Consistent marginals for the spin-½ XXZ bond-alternating chain with a field along z

Each cell n ∈ ℤ has spins aₙ and bₙ of length ½ (ħ = 1), and

H = Σₙ [aˣₙbˣₙ + aʸₙbʸₙ + 0.5 aᶻₙbᶻₙ + 1.5 (bˣₙaˣₙ₊₁ + bʸₙaʸₙ₊₁) + 0.75 bᶻₙaᶻₙ₊₁ − 0.75 (aᶻₙ + bᶻₙ)].

Bound the ground-state energy per cell, e, by requiring a cluster's density matrix to look translation invariant.

Gaps and percentages come from the printed, rounded numbers, unless stated otherwise.

On the consecutive sites b₁, a₂, b₂, a₃ (written b₁…a₃), sharing each term equally among its copies gives

K = aˣ₂bˣ₂ + aʸ₂bʸ₂ + (1/2) aᶻ₂bᶻ₂ + (3/4) (bˣ₁aˣ₂ + bʸ₁aʸ₂ + bˣ₂aˣ₃ + bʸ₂aʸ₃) + (3/8) (bᶻ₁aᶻ₂ + bᶻ₂aᶻ₃) − (3/8) (aᶻ₂ + aᶻ₃ + bᶻ₁ + bᶻ₂),

whose translates add up to H. The lowest sectors of K begin at −1.082 for total Sᶻ = 0 (6 states), −(5 + 3√2)/8 ≈ −1.15533 for 1 (4) and −0.4375 for 2 (1). So e ≥ −1.1554 (bounds are verified and rounded outwards). Averaged over translations, the true state has the same reduced density matrix (marginal) on b₁a₂ and b₂a₃, and minimizing ⟨K⟩ under that condition raises the bound to −1.0934. To see what matters, each row below requires one more operator to have the same mean on all its copies in the cluster. Each was picked for its gain and simplicity, from up to 13 tried at that step.

operator | copies' means in the previous optimal density matrix | e ≥ | part of the full gain so far
aᶻₙ | 0.07, 0.43 | −1.1029 | 85%
bᶻₙ | 0.28, 0.04 | −1.0934 | 100%

The multipliers of these conditions add terms that cancel between translates. Rounded, they give the certificate

K′ = aˣ₂bˣ₂ + aʸ₂bʸ₂ + 0.5 aᶻ₂bᶻ₂ + 0.75 (bˣ₁aˣ₂ + bʸ₁aʸ₂) + 0.75 (bˣ₂aˣ₃ + bʸ₂aʸ₃) + 0.375 bᶻ₁aᶻ₂ + 0.375 bᶻ₂aᶻ₃ − 0.5 aᶻ₂ − 0.25 aᶻ₃ − 0.3 bᶻ₁ − 0.45 bᶻ₂.

On ↑↑↓↓, ↑↓↑↓, ↑↓↓↑, ↓↑↑↓, ↓↑↓↑, ↓↓↑↑ the matrix is [[0.0125, 0.5, 0, 0, 0, 0], [0.5, −0.3125, 0.375, 0.375, 0, 0], [0, 0.375, 0.1375, 0, 0.375, 0], [0, 0.375, 0, −0.2625, 0.375, 0], [0, 0, 0.375, 0.375, −0.3125, 0.5], [0, 0, 0, 0, 0.5, 0.1125]]. The lowest sectors of K′ begin at −0.481 for total Sᶻ = −1, −1.09504 for 0 and −1.091 for 1. So e ≥ −1.0951. The last row's −1.0934 uses the multipliers before rounding, in a separate certificate.

On b₁…a₄, equal shares give −1.1223, and equal marginals on b₁…a₃ and b₂…a₄ give −1.0646.

operator | copies' means in the previous optimal density matrix | e ≥ | part of the full gain so far | lost if only this row is dropped (from unrounded values)
aᶻₙ | −0.01, 0.19, 0.32 | −1.0952 | 47% | 14%
bˣₙaˣₙ₊₁ + bʸₙaʸₙ₊₁ | −0.22, −0.26, −0.37 | −1.0736 | 84% | 21%
bᶻₙ | 0.20, 0.09, 0.12 | −1.0655 | 98% | 14%

Rounded, the multipliers of these conditions give

K″ = 0.5 (aˣ₂bˣ₂ + aʸ₂bʸ₂) + 0.5 (aˣ₃bˣ₃ + aʸ₃bʸ₃) + 0.25 aᶻ₂bᶻ₂ + 0.25 aᶻ₃bᶻ₃ + 0.3 (bˣ₁aˣ₂ + bʸ₁aʸ₂) + 0.9 (bˣ₂aˣ₃ + bʸ₂aʸ₃) + 0.3 (bˣ₃aˣ₄ + bʸ₃aʸ₄) + 0.24 bᶻ₁aᶻ₂ + 0.27 bᶻ₂aᶻ₃ + 0.24 bᶻ₃aᶻ₄ − 0.26 aᶻ₂ − 0.37 aᶻ₃ − 0.12 aᶻ₄ − 0.12 bᶻ₁ − 0.37 bᶻ₂ − 0.26 bᶻ₃.

The lowest sectors of K″ begin at −1.06734 for total Sᶻ = 0, −1.065 for 1 and −0.917 for 2. So e ≥ −1.0674. The last row's −1.0655 uses the multipliers before rounding, and the full −1.0646 uses all the conditions, in separate certificates.

Matrix-product states of bond dimension χ give e ≤ −1.023 (χ = 2), −1.037 (χ = 4), −1.039 (χ = 8) and −1.040 (χ = 16 to 32). The best product state found has −0.775, so the correlation energy is about 0.265. The table's three lower bounds impose no condition, equal means for the terms of H, and equal marginals. The gap from the third to −1.040 is given relative to the correlation energy.

best cluster tried of each length | states | no condition | terms of H | marginals | gap | time
a₁b₁a₂ | 8 | −1.261 | −1.229 | −1.229 | 71% | 0.04 s
b₁…a₃ | 16 | −1.1554 | −1.0934 | −1.0934 | 20% | 0.05 s
a₁…a₃ | 32 | −1.174 | −1.092 | −1.089 | 18% | 0.09 s
b₁…a₄ | 64 | −1.1223 | −1.0652 | −1.0646 | 9.3% | 0.1 s
a₁…a₄ | 128 | −1.132 | −1.0642 | −1.062 | 8.3% | 0.2 s
b₁…a₅ | 256 | −1.100 | −1.059 | −1.058 | 6.8% | 0.4 s
a₁…a₅ | 512 | −1.107 | −1.055 | −1.054 | 5.3% | 3 s

Hence −1.054 ≤ e ≤ −1.040. The lower bound comes from the marginals on a₁…a₅, by a separate certificate that is not printed. On a₁…a₅, operators outside H close 7% of the gap left at −1.055.

uncertified mean | optimum on 4 spins | on 9 | trial state
aˣₙbˣₙ + aʸₙbʸₙ | −0.288 | −0.247 | −0.231
aᶻₙbᶻₙ | −0.103 | −0.073 | −0.067
bˣₙaˣₙ₊₁ + bʸₙaʸₙ₊₁ | −0.362 | −0.350 | −0.356
bᶻₙaᶻₙ₊₁ | −0.142 | −0.126 | −0.131
aᶻₙ | 0.070 | 0.100 | 0.096
bᶻₙ | 0.070 | 0.100 | 0.096

The optimum has entropy 0.86 bits on b₁…a₃ but 1.08 on b₁a₂, a drop that no translation-invariant state can have. On a₁…a₅ the drop is 0.52 bits.

With coefficient g on O = aᶻₙ + bᶻₙ, equal marginals within b₁…a₅ and freshly optimized trial states with χ ≤ 16 give:

g | e ≥ | e ≤ | product state | gap | ⟨O⟩ at the optimum | in the trial state
−0.375 | −1.0156 | −1.0088 | −0.6625 | 2.0% | 0.000 | 0.000
−0.75 | −1.058 | −1.040 | −0.775 | 6.8% | 0.239 | 0.191
−1.125 | −1.157 | −1.141 | −0.963 | 9.0% | 0.328 | 0.349
−1.5 | −1.321 | −1.305 | −1.225 | 20% | 0.500 | 0.535
−2.25 | −1.937501 | −1.937499 | −1.937500 | too little correlation energy | 1.000 | 1.000